Smearing bounds for a quantum plasma of two species

Point charges Z fill space on a rigid background of charge density −3/(4πr_s³), with Coulomb forces, in Hartree units. We bound the ground-state energy per particle, ε, at r_s = 0.05, 0.3, 1 and 10.

Species | Fixed share | Z | Mass | Statistics
A | 0.6 | 3 | 1 | Fermi, four flavours
B | 0.4 | 5 | 3 | Fermi, four flavours

Bounds are rounded outwards (lower ones down, upper ones up) unless marked ≈, and each species' trial energy is rounded up. Gaps come from the printed numbers.

Following Lieb and Narnhofer, smear each charge over a radius R, with a share Q(y) of it within yR. By Newton's theorem that lowers the repulsion, and with the self-energies Z²α/R added the electrostatic energy is positive. Here α = (1 + ∫₀¹Q²/y² dy)/2. The background costs ZβR²/(2r_s³) more, with β = ∫₀¹y² dQ. The best R = r_s∛(Zα/β) bounds the potential energy by −cZ^(5/3)/r_s, where c = (3/2)∛(α²β).

(a) The density ∝ y²(1 + 2y²)(1 − y²)² has Q = (33/8)y⁵ − (55/8)y⁹ + (15/4)y¹¹, so Q²/y² = (1089/64)y⁸ − (1815/32)y¹² + (495/16)y¹⁴ + (3025/64)y¹⁶ − (825/16)y¹⁸ + (225/16)y²⁰. Then 2α = 1 + 121/64 − 1815/416 + 33/16 + 3025/1088 − 825/304 + 75/112 = 38984/29393, and β = 165/56 − 45/8 + 165/52 = 45/91. So ∛(α/β) = 1.103 and c ≤ 0.9021.

(b) The density ∝ y(1 + 3y³)(1 − y²) has Q = (7/5)y⁴ − (14/15)y⁶ + (12/5)y⁷ − (28/15)y⁹, so Q²/y² = (49/25)y⁶ − (196/75)y⁸ + (168/25)y⁹ + (196/225)y¹⁰ − (728/75)y¹¹ + (144/25)y¹² + (784/225)y¹³ − (224/25)y¹⁴ + (784/225)y¹⁶. Then 2α = 1 + 7/25 − 196/675 + 84/125 + 196/2475 − 182/225 + 144/325 + 56/225 − 224/375 + 784/3825 = 10104262/8204625, and β = 14/15 − 7/10 + 28/15 − 84/55 = 63/110. So ∛(α/β) = 1.024 and c ≤ 0.9017.

(c) The density ∝ y³(1 + y)(1 − y⁵) has Q = (154/125)y⁶ + (132/125)y⁷ − (84/125)y¹¹ − (77/125)y¹², so Q²/y² = (23716/15625)y¹⁰ + (40656/15625)y¹¹ + (17424/15625)y¹² − (25872/15625)y¹⁵ − (45892/15625)y¹⁶ − (20328/15625)y¹⁷ + (7056/15625)y²⁰ + (12936/15625)y²¹ + (5929/15625)y²². Then 2α = 1 + 2156/15625 + 3388/15625 + 17424/203125 − 1617/15625 − 45892/265625 − 3388/46875 + 336/15625 + 588/15625 + 5929/359375 = 11128859/9530625, and β = 231/250 + 308/375 − 924/1625 − 66/125 = 253/390. So ∛(α/β) = 0.9655 and c ≤ 0.9071.

The uniform ball has α = β = 3/5 and c = 9/10, the best of these. Here ⟨Z^(5/3)⟩ = 0.6 × 6.2403 + 0.4 × 14.620 = 9.5922, which one radius for all would raise to ∛(⟨Z²⟩²⟨Z⟩) = ∛(15.4² × 3.8) = 9.6592. Ideal Fermi seas bound the kinetic energy by (0.6 × 0.20335 + 0.4 × 0.051727)/r_s² ≈ 0.14270/r_s². From above, fermions take the best of a Fermi sea, a polarized one and a polarized determinant of Gaussians on a bcc lattice. The species are either mixed but independent, or apart in neutral domains, and the table has each one's energy per particle.

r_s | 0.05 | 0.3 | 1 | 10
ε ≥, uniform balls of one radius | −116.8 | −27.40 | −8.551 | −0.8680
ε ≥, (a) | −116.0 | −27.26 | −8.511 | −0.8639
ε ≥, (b) | −116.0 | −27.25 | −8.507 | −0.8636
ε ≥, (c) | −117.0 | −27.42 | −8.559 | −0.8687
ε ≥, uniform balls with R ∝ ∛Z | −115.6 | −27.20 | −8.491 | −0.8619
A mixed | 46.0 (sea) | −3.66 (polarized) | −2.579 (crystal) | −0.3791 (crystal)
B mixed | −85.9 (crystal) | −26.69 (crystal) | −9.165 (crystal) | −1.0130 (crystal)
ε ≤, mixed | −6.7 | −12.87 | −5.213 | −0.6326
A apart | 88.5 (sea) | −3.84 (sea) | −3.002 (crystal) | −0.4769 (crystal)
B apart | −88.8 (polarized) | −31.86 (crystal) | −11.161 (crystal) | −1.2484 (crystal)
ε ≤, apart | 17.6 | −15.04 | −6.265 | −0.7855
best gap/(0.9⟨Z^(5/3)⟩/r_s) | 63% | 42% | 26% | 8.8%